A ground-state bootstrap for a spin-½ chain with XZ, YY and X terms

Each site n ∈ ℤ has a spin ½, with Pauli matrices Xₙ, Yₙ, Zₙ, and

H = Σₙ [XₙZₙ₊₁ − 0.5 YₙYₙ₊₁ + 0.75 Xₙ].

Without a trial state, bound ⟨ZₙXₙ₊₁⟩ and the energy per site, e, in every translation-invariant ground state.

Bounds are rounded outwards (lower ones down, upper ones up). Widths and percentages come from the printed bounds.

A ground state is stationary and no local operator A can lower its energy, so ⟨[H, A]⟩ = 0 and ⟨A†[H, A]⟩ ≥ 0. Here

[H, Xₙ] = 2i(Xₙ₋₁Yₙ + 0.5Yₙ₋₁Zₙ + 0.5ZₙYₙ₊₁),
[H, Yₙ] = 2i(0.75Zₙ − Xₙ₋₁Xₙ + ZₙZₙ₊₁),
[H, Zₙ] = 2i(−0.75Yₙ − 0.5Yₙ₋₁Xₙ − 0.5XₙYₙ₊₁ − YₙZₙ₊₁).

A semidefinite program over locally translation-invariant density matrices on three spins gives only ⟨ZₙXₙ₊₁⟩ ≥ −0.708. Each line adds one equation, or the real part of one inequality, rescaled and with its strings translated to the origin. It was picked for its gain and brevity, from up to 12 violated ones tried at that step. Its value at the previous optimum and the program's new bound follow.
- A = Y₁X₂: ⟨2Z₁ + 3Z₁X₂ − 4X₁X₂X₃ + 2Y₁Z₂Y₃⟩ = 0 (was −2.12), and now ⟨ZₙXₙ₊₁⟩ ≥ −0.697.
- A = X₁Y₂: ⟨4X₁ − 2Z₁ − 3X₁Z₂ − 4X₁Y₂Y₃ − 4X₁Z₂Z₃ − 2Y₁Z₂Y₃⟩ = 0 (was −5.81), and now ⟨ZₙXₙ₊₁⟩ ≥ −0.665.
- A = Y₁Z₂: ⟨2X₁ − 4Z₁ + 3Y₁Y₂ − 3Z₁Z₂ + 4X₁X₂Z₃ + 2Y₁X₂Y₃ + 4Y₁Y₂Z₃⟩ = 0 (was 1.80), and now ⟨ZₙXₙ₊₁⟩ ≥ −0.656.
- A = Y₁: ⟨3Z₁ − 4X₁X₂ + 4Z₁Z₂⟩ = 0 (was 1.11), and now ⟨ZₙXₙ₊₁⟩ ≥ −0.648.

Starting afresh from ⟨ZₙXₙ₊₁⟩ ≤ 0.708:
- A = Y₁X₂: ⟨2Z₁ + 3Z₁X₂ − 4X₁X₂X₃ + 2Y₁Z₂Y₃⟩ = 0 (was 2.12), and now ⟨ZₙXₙ₊₁⟩ ≤ 0.698.
- A = 2X₁ + iY₁ − 2iZ₁Y₂: ⟨3X₁ − 4Z₁ + 34X₁Z₂ − 32Y₁Y₂ + 16Y₁Y₃ + 8X₁Y₂Y₃ − 8X₁Z₂Z₃ − 4Y₁Z₂Y₃⟩ ≤ −16 (was 9.49), and now ⟨ZₙXₙ₊₁⟩ ≤ 0.597.
- A = Y₁X₂ − 2iZ₁X₂: ⟨15X₁ + 4X₁Z₂ − 20Y₁Y₂ − 8X₁Y₂Y₃⟩ ≤ −12 (was −0.92), and now ⟨ZₙXₙ₊₁⟩ ≤ 0.355.
- A = 2Y₂ − iZ₂ + iX₁X₂: ⟨19X₁ + 18Z₁ + 47X₁Z₂ − 8Y₁Y₂ − 4X₁Y₂Y₃ + 4X₁Z₂Z₃ − 2Y₁Z₂Y₃⟩ ≤ −28 (was −10.91), and now ⟨ZₙXₙ₊₁⟩ ≤ 0.210.

Starting afresh from e ≤ 1.138:
- A = 2Z₁ − X₂ + 2iY₁Z₂: ⟨9X₁ + 6Z₁ + 19X₁Z₂ − 13Y₁Y₂ − 8Z₁X₂ + 2Y₁Y₃⟩ ≤ −10 (was 25.68), and now e ≤ −0.130.
- A = 2Y₁X₂ − iZ₁X₂ + Z₁Y₂: ⟨21X₁ − 12Z₁ + 14X₁Z₂ − 24Y₁Y₂ + 8Z₁X₂ − 8X₁Y₂Y₃ + 4Y₁Y₂Z₃⟩ ≤ −12 (was 7.07), and now e ≤ −0.237.
- A = Y₁ + 2Y₂ + 2iX₁X₂: ⟨15X₁ + 72X₁Z₂ + 16Z₁X₂ + 16X₁X₃⟩ ≤ −32 (was 15.20), and now e ≤ −0.370.

The state may be averaged over complex conjugation and over the Pauli strings that commute with H, which settles many equations. With the remaining ones that fit the window (for single strings A within it), and the inequalities of all A on k adjacent spins, the bounds are as follows. Widths are those of e, relative to the estimate |e| ≈ 1.28366 from the trial state below.

spins | k | equations | ⟨ZₙXₙ₊₁⟩ | e | width / |e| | time
3 | 2 | 5 | −0.641 to −0.371 | −1.295 to −1.042 | 20% | 0.08 s
4 | 3 | 22 | −0.599 to −0.577 | −1.295 to −1.280 | 1.2% | 0.7 s
5 | 3 | 92 | −0.5820 to −0.5785 | −1.2852 to −1.2821 | 0.24% | 2 s
6 | 3 | 376 | −0.5820 to −0.5800 | −1.2843 to −1.2827 | 0.12% | 36 s

A matrix-product state of bond dimension 16 has ⟨ZₙXₙ₊₁⟩ = −0.5808 and proves e ≤ −1.28366. On five spins:

conditions | ⟨ZₙXₙ₊₁⟩
equations only | −0.5820 to 0.517
equations, k = 1 | −0.5820 to 0.400
equations, k = 2 | −0.5820 to −0.431
equations, k = 3 | −0.5820 to −0.5785
e ≤ −1.28366 only | −0.594 to −0.563
equations, k = 3, e ≤ −1.28366 | −0.5820 to −0.5785

The interval from commutators, of width 0.0035, is 8.9 times narrower than the one from the trial energy, of width 0.031. On five spins positivity alone gives e ≥ −1.2852, and commutators add nothing to these digits. Without a trial state, the best bounds are −0.5820 ≤ ⟨ZₙXₙ₊₁⟩ ≤ −0.5800 and −1.2843 ≤ e ≤ −1.2827. They come from the first table's row for six spins. The programs' certificates are not printed.